The total spin of the ground state of a Heisenberg magnet on a strip of four triangles

Site i has spin sᵢ and spin vector Sᵢ (ħ = 1). How large can the total spin of a ground state be, and how much does a larger spin cost?
  (a) H = S₁·S₂ + S₁·S₃ + 2S₂·S₃ + S₂·S₄ + S₃·S₄ + S₃·S₅ + 2S₄·S₅ + S₄·S₆ + S₅·S₆, with spin 1/2 on sites 1, 2, 5 and 6; 3/2 on sites 3 and 4
  (b) H = S₁·S₂ + S₁·S₃ + S₂·S₃ + S₂·S₄ + S₃·S₄ + S₃·S₅ + S₄·S₅ + S₄·S₆ + S₅·S₆, with spin 5/2 on sites 1, 2, 5 and 6; 1/2 on sites 3 and 4

Bounds are rounded outwards (lower ones down, upper ones up). Percentages come from the rounded numbers as printed.

(a) First take the state with
  S₁ + S₂ (spin 1) and S₃ coupled to spin 1/2 up, with scalar product −5/2 and ⟨S₁ᶻ⟩ = ⟨S₂ᶻ⟩ = −1/6, ⟨S₃ᶻ⟩ = 5/6
  S₄ and S₅ + S₆ (spin 1) coupled to spin 1/2 down, with scalar product −5/2 and ⟨S₄ᶻ⟩ = −5/6, ⟨S₅ᶻ⟩ = ⟨S₆ᶻ⟩ = 1/6
In a group of sites at its largest spin p, Sᵢ acts as sᵢ/p times the group's spin, and an inner bond gives sᵢsⱼ. The moments follow from a rule: if spins p and q are coupled to total spin S with Sᶻ = S, the first has the mean z component [S(S+1) + p(p+1) − q(q+1)]/(2S + 2). A bond between separate factors of the state gives ⟨Sᵢᶻ⟩⟨Sⱼᶻ⟩. This gives ⟨H⟩ = 1/4 − 5/4 + 2·(−5/4) + (−1/6)·(−5/6) + (5/6)·(−5/6) + (5/6)·(1/6) + 2·(−5/4) − 5/4 + 1/4 = −89/12 ≤ −7.4166.

Over all pairs of a group with total spin S, Σ Sᵢ·Sⱼ = [S(S+1) − Σ sᵢ(sᵢ+1)]/2. Two groups of sites whose spins add up to p and q have, at total spin S, a scalar product of at least [S(S+1) − p(p+1) − q(q+1)]/2. When a block's field μ equals one of its allowed values of S, S(S+1)/2 − μS is least there. A multiplet of spin 3 or more has a member with Σᵢ Sᵢᶻ ≥ 3. On it, write H as the sum of the left sides in
  (9/4)(−S₁ᶻ) ≥ −9/8
  (9/4)(−S₆ᶻ) ≥ −9/8
  (1/2)[S₃·(S₂ + S₅) − (3/2)(S₂ + S₃ + S₅)ᶻ] ≥ (1/2)[(15/4 − 15/4 − 2)/2 − 9/4] = −13/8
  (1/2)[S₄·(S₂ + S₅) − (3/2)(S₂ + S₄ + S₅)ᶻ] ≥ −13/8
  S₁·S₂ + S₁·S₃ + S₂·S₃ − (3/2)(S₁ + S₂ + S₃)ᶻ ≥ (15/4 − 2·(3/4) − 15/4)/2 − 9/4 = −3
  (1/2)[S₂·S₃ + S₂·S₄ + S₃·S₄ − (3/2)(S₂ + S₃ + S₄)ᶻ] ≥ (1/2)[(15/4 − 3/4 − 2·(15/4))/2 − 9/4] = −9/4
  (1/2)[S₃·S₄ + S₃·S₅ + S₄·S₅ − (3/2)(S₃ + S₄ + S₅)ᶻ] ≥ (1/2)[(15/4 − 2·(15/4) − 3/4)/2 − 9/4] = −9/4
  S₄·S₅ + S₄·S₆ + S₅·S₆ − (3/2)(S₄ + S₅ + S₆)ᶻ ≥ (15/4 − 15/4 − 2·(3/4))/2 − 9/4 = −3
  (15/4)Σᵢ Sᵢᶻ ≥ 45/4
The shared terms add up: −9/4 − 1·(3/2) + 15/4 = 0 for S₁ᶻ, S₆ᶻ; 1/2 + 1 + 1/2 = 2 for S₂·S₃; 1/2 + 1/2 = 1 for S₃·S₅, S₂·S₄, S₃·S₄; −(1/2)·(3/2) − 1·(3/2) − (1/2)·(3/2) − (1/2)·(3/2) + 15/4 = 0 for S₃ᶻ; −(1/2)·(3/2) − (1/2)·(3/2) − 1·(3/2) − (1/2)·(3/2) + 15/4 = 0 for S₂ᶻ; −(1/2)·(3/2) − (1/2)·(3/2) − (1/2)·(3/2) − 1·(3/2) + 15/4 = 0 for S₅ᶻ, S₄ᶻ; 1/2 + 1/2 + 1 = 2 for S₄·S₅. So its energy is at least −19/4 = −4.75.

Every ground state therefore has spin at most 2, and reaching spin 3 costs at least −19/4 + 89/12 = 8/3 ≥ 2.6666. Numerically (uncertified) the two energies are −8.387 and −3.110, so that is 51% of the true cost.

(b) First take the state with
  S₁ + S₄ (spin 3) and S₂ coupled to spin 1/2 up, with scalar product −10 and ⟨S₁ᶻ⟩ = 10/9, ⟨S₂ᶻ⟩ = −5/6, ⟨S₄ᶻ⟩ = 2/9
  S₅ and S₃ + S₆ (spin 3) coupled to spin 1/2 down, with scalar product −10 and ⟨S₃ᶻ⟩ = −2/9, ⟨S₅ᶻ⟩ = 5/6, ⟨S₆ᶻ⟩ = −10/9
This gives ⟨H⟩ = −25/3 + (10/9)·(−2/9) + (−5/6)·(−2/9) − 5/3 + (−2/9)·(2/9) − 5/3 + (2/9)·(5/6) + (2/9)·(−10/9) − 25/3 = −1634/81 ≤ −20.1728.

If the spins of two groups of sites add up to p ≥ q, the scalar product of their spin vectors is at least −q(p + 1). A multiplet of spin 2 or more has a member with Σᵢ Sᵢᶻ ≥ 2. On it, write H as the sum of the left sides in
  S₂·S₄ ≥ −(1/2)·(7/2) = −7/4
  S₃·(S₄ + S₅) ≥ −(1/2)·4 = −2
  S₁·S₂ + S₁·S₃ + S₂·S₃ − (3/2)(S₁ + S₂ + S₃)ᶻ ≥ (15/4 − 2·(35/4) − 3/4)/2 − 9/4 = −19/2
  S₄·S₅ + S₄·S₆ + S₅·S₆ − (3/2)(S₄ + S₅ + S₆)ᶻ ≥ (15/4 − 3/4 − 2·(35/4))/2 − 9/4 = −19/2
  (3/2)Σᵢ Sᵢᶻ ≥ 3
Here −1·(3/2) + 3/2 = 0 for S₁ᶻ, S₂ᶻ, S₃ᶻ, S₄ᶻ, S₅ᶻ, S₆ᶻ. So its energy is at least −79/4 = −19.75.

Every ground state therefore has spin at most 1, and reaching spin 2 costs at least −79/4 + 1634/81 = 137/324 ≥ 0.4228. Numerically the two energies are −20.581 and −18.639, so that is 22% of the true cost.